The bottom of a frustrated band on an infinite decorated chain of three sites per cell

The operator cᵢ† puts a particle on site i. H is the sum of h over all shifts of the site numbers by multiples of 3. Enclose the lowest one-particle energy E₀ for
  (a) h = (−2c₁†c₂ − 2c₁†c₅ + c₂†c₃ + c₃†c₄ − c₃†c₅ + c₃†c₆ + h.c.) + c₁†c₁ + c₂†c₂ − c₃†c₃
  (b) h = (−c₁†c₂ − c₁†c₅ + c₂†c₃ − c₃†c₄ − c₃†c₅ + c₃†c₆ + h.c.) + 2c₁†c₁ + 2c₂†c₂ + c₃†c₃
  (c) h = (c₁†c₂ + c₁†c₅ + 2c₂†c₃ + c₃†c₄ + c₃†c₅ + c₃†c₆ + h.c.) + 2c₁†c₁
  (d) h = (−c₁†c₂ − c₁†c₅ + c₂†c₃ − c₃†c₄ − c₃†c₅ − c₃†c₆ + h.c.) − c₁†c₁ − c₂†c₂

Bounds, including intermediate ones, are rounded outwards (lower ones down, upper ones up). Percentages come from the rounded numbers as printed.

(a) For amplitudes that gain a phase z = exp(ik) per cell, H becomes
  [1, −2 − 2z, z⁻¹]
  [−2 − 2z⁻¹, 1, 1 − z⁻¹]
  [z, 1 − z, −1 + z + z⁻¹]
Making every hopping negative can only lower E₀, as replacing ψ by |ψ| shows. The least ratio Hψ/ψ of any positive ψ is then a lower bound (Barta). With all hoppings negative and z = 1, (6, 7, 9) goes to (−31, −35, −47), so E₀ ≥ −47/9 ≥ −5.23.

With the true signs, and x = cos k in [−1, 1], the leading minors of H + 4 are
  5
  −8x + 17 ≥ 9, least at x = 1
  −24x² + 20x + 44 ≥ 0, least at x = −1
The last is never negative and the others are positive, so by Sylvester's criterion E₀ ≥ −4. The determinant reaches 0. The bounds meet, so E₀ = −4.

(b) Now H(z) is
  [2, −1 − z, −z⁻¹]
  [−1 − z⁻¹, 2, 1 − z⁻¹]
  [−z, 1 − z, 1 + z + z⁻¹]
With all hoppings negative and z = 1, (4, 5, 8) goes to (−10, −14, −22), so E₀ ≥ −14/5 = −2.8.

With the true signs, the leading minors of H + 2.2 are
  4.2
  −2x + 15.64 ≥ 13.64, least at x = 1
  33.28x + 33.448 ≥ 0.168, least at x = −1
So E₀ ≥ −2.2. But det(H + 2.1) = 31.62x + 29.611 is −2.009 at x = −1, so a level lies below −2.1.

Hence −2.2 ≤ E₀ ≤ −2.1, a gap of 2.7% of the upper bound's depth below the spectrum's mean (at 5/3). Numerically (uncertified) E₀ ≈ −2.1926, so the upper bound has 93% of the slack.

(c) Now H(z) is
  [2, 1 + z, z⁻¹]
  [1 + z⁻¹, 0, 2 + z⁻¹]
  [z, 2 + z, z + z⁻¹]
With all hoppings negative and z = 1, (2, 4, 5) goes to (−9, −19, −24), so E₀ ≥ −24/5 = −4.8.

With the true signs, the leading minors of H + 2.7 are
  4.7
  −2x + 10.69 ≥ 8.69, least at x = 1
  4x² + 3.18x + 0.663 ≥ 0.0309, least at x ≈ −0.398
So E₀ ≥ −2.7. But det(H + 2.6) = 4x² + 2.32x − 1.704 is −2.04 at x = −0.3, so a level lies below −2.6.

Hence −2.7 ≤ E₀ ≤ −2.6, a gap of 3.1% of the upper bound's depth below the spectrum's mean (at 2/3). Numerically E₀ ≈ −2.6985, so the upper bound has 99% of the slack.

(d) Now H(z) is
  [−1, −1 − z, −z⁻¹]
  [−1 − z⁻¹, −1, 1 − z⁻¹]
  [−z, 1 − z, −z − z⁻¹]
With all hoppings negative and z = 1, (4, 5, 5) goes to (−19, −23, −24), so E₀ ≥ −24/5 = −4.8.

With the true signs, the leading minors of H + 3.6 are
  2.6
  −2x + 4.76 ≥ 2.76, least at x = 1
  8x² − 11.52x + 5.336 ≥ 1.1888, least at x = 0.72
So E₀ ≥ −3.6. But det(H + 3.5) = 8x² − 10.5x + 3.375 is −0.055 at x = 0.7, so a level lies below −3.5.

Hence −3.6 ≤ E₀ ≤ −3.5, a gap of 3.5% of the upper bound's depth below the spectrum's mean (at −2/3). Numerically E₀ ≈ −3.5058, so the lower bound has 94% of the slack.